Testing the harmonic approximation for an oscillator with a non-polynomial term on the line

(a) A particle on the line has H = −d²/dx² + V with V = 9x² + 1/(1 + x²) + 2/(1 + x²)² (ħ²/2m = 1). E₀ is its lowest energy. Let C be the estimate of E₀ from the harmonic approximation at the minimum of V. Prove or refute the claim E₀ ≥ C.
(b) E₀ is its lowest energy among odd states. The rest is as in (a).

Bounds are rounded outwards (lower ones down, upper ones up). Gaps and percentages come from the rounded numbers as printed.

(a) The ground state has no node, so work among even states. Put y = 1/(1 + x²) ∈ (0, 1], so that y′ = −2xy², x² = 1/y − 1 and V = 9/y − 9 + y + 2y².

V is least at x = 0, where V ≈ 3 + 4x², a 1-dimensional oscillator. So C = 3 + 2 = 5.

For real W(x), integrating ‖ψ′ + Wψ‖² by parts gives H = A†A + U, with A = d/dx + W and U = V + W′ − W². As A†A ≥ 0, E₀ ≥ inf U, and a number lies under U if the difference can be written with no negative term. With W = ax, U = (9 − a²)/y + a² + a − 9 + y + 2y², and inf U is largest near a = 2.45. For W = 5x/2,
  W′ = 5/2 and W² = 25/(4y) − 25/4
  U = 11/(4y) − 1/4 + y + 2y²
  y(U − 21/4) = 11/4 − 11y/2 + y² + 2y³ = 2y(y − 3/4)² + 4(y − 53/64)² + 7/1024 ≥ 0
so E₀ ≥ 21/4 = 5.25. That exceeds C, so the claim is true here.

Upper bound. The mean energy of any trial state is at least E₀. The state ψ = y^a has ⟨yⁿ⁺¹⟩/⟨yⁿ⟩ = (4a + 2n − 1)/(2(2a + n)), and kinetic energy a(4a − 1)/(2(2a + 1)). So ⟨H⟩ = a(4a − 1)/(2(2a + 1)) + 18(2a − 1)/(4a − 3) − 9 + (4a − 1)/(4a) + (4a + 1)(4a − 1)/(4a(2a + 1)), which has a minimum near a = 2.14, and a = 2 gives E₀ ≤ 7/5 + 54/5 − 9 + 7/8 + 63/40 = 113/20 = 5.65.

A more flexible state does better. Take ψ = (1 − 2y/3)φ with φ = y³, so that ψ′/φ = x(16y²/3 − 6y). Averaging over the normalized φ², ⟨yⁿ⁺¹⟩/⟨yⁿ⟩ = (2n + 11)/(2(n + 6)), so ⟨1/y⟩ = 10/9, ⟨y⟩ = 11/12, ⟨y²⟩ = 143/168, ⟨y³⟩ = 715/896 and ⟨y⁴⟩ = 12155/16128. Then
  norm = ⟨1 − 4y/3 + 4y²/9⟩ = 1 − 11/9 + 143/378 = 59/378
  kinetic = ⟨36y − 100y² + 832y³/9 − 256y⁴/9⟩ = 33 − 3575/42 + 9295/126 − 12155/567 = 121/567
  potential = ⟨9/y − 21 + 17y − 10y²/3 − 20y³/9 + 8y⁴/9⟩ = 10 − 21 + 187/12 − 715/252 − 3575/2016 + 12155/18144 = 2915/4536
and E₀ ≤ (121/567 + 2915/4536)/(59/378) = 3883/708 < 5.485.

So 5.250 ≤ E₀ ≤ 5.485, a gap of 9.6% of the zero-point energy (2.45). Numerically (uncertified) E₀ ≈ 5.4473. On the same scale the lower bound misses it by 8.1%, and the upper bounds 5.650 and 5.485 by 8.3% and 1.5%. C = 5 lies below the numerical E₀ by 18% of that scale.

(b) Writing ψ = xf(|x|) makes f a radial function in 3 dimensions, with ∇²f = f″ + 2f′/x and weight x². Below, x stands for |x|.

V is least at x = 0, where V ≈ 3 + 4x², a 3-dimensional oscillator. So C = 3 + 3·2 = 9.

For real W(x), integrating ‖f′ + Wf‖² by parts gives H = A†A + U, with A = d/dx + W and U = V + div W − W², where div W = W′ + 2W/x. With W = ax, U = (9 − a²)/y + a² + 3a − 9 + y + 2y², and inf U is largest near a = 2.74. For W = 8x/3,
  div W = 8 and W² = 64/(9y) − 64/9
  U = 17/(9y) + 55/9 + y + 2y²
  y(U − 157/15) = 17/9 − 196y/45 + y² + 2y³ = (y − 2/3)²(101/45 + 2y) + (64/45)(y − 19/24)² ≥ 0
so E₀ ≥ 157/15 > 10.46. That exceeds C, so the claim is true here.

Upper bound. The state f = y^a has ⟨yⁿ⁺¹⟩/⟨yⁿ⟩ = (4a + 2n − 3)/(2(2a + n)), and kinetic energy 3a(4a − 3)/(2(2a + 1)). So ⟨H⟩ = 3a(4a − 3)/(2(2a + 1)) + 18(2a − 1)/(4a − 5) − 9 + (4a − 3)/(4a) + (4a − 1)(4a − 3)/(4a(2a + 1)), which has a minimum near a = 2.71, and a = 3 gives E₀ ≤ 81/14 + 90/7 − 9 + 3/4 + 33/28 = 81/7 < 11.58.

A more flexible state does better. Take f = (1 − 4y/5)φ with φ = y^(7/2), so that f′/φ = x(36y²/5 − 7y). Averaging over the normalized φ², ⟨yⁿ⁺¹⟩/⟨yⁿ⟩ = (2n + 11)/(2(n + 7)), so ⟨1/y⟩ = 4/3, ⟨y⟩ = 11/14, ⟨y²⟩ = 143/224, ⟨y³⟩ = 715/1344 and ⟨y⁴⟩ = 2431/5376. Then
  norm = ⟨1 − 8y/5 + 16y²/25⟩ = 1 − 44/35 + 143/350 = 53/350
  kinetic = ⟨49y − 749y²/5 + 3816y³/25 − 1296y⁴/25⟩ = 77/2 − 15301/160 + 22737/280 − 65637/2800 = 3531/5600
  potential = ⟨9/y − 117/5 + 529y/25 − 134y²/25 − 64y³/25 + 32y⁴/25⟩ = 12 − 117/5 + 5819/350 − 9581/2800 − 143/105 + 2431/4200 = 49/48
and E₀ ≤ (3531/5600 + 49/48)/(53/350) = 27743/2544 < 10.91.

So 10.46 ≤ E₀ ≤ 10.91, a gap of 5.8% of the height above the bottom of the well (7.73). Numerically (uncertified) E₀ ≈ 10.730. On the same scale the lower bound misses it by 3.5%, and the upper bounds 11.58 and 10.91 by 11% and 2.3%. C = 9 lies below the numerical E₀ by 22% of that scale.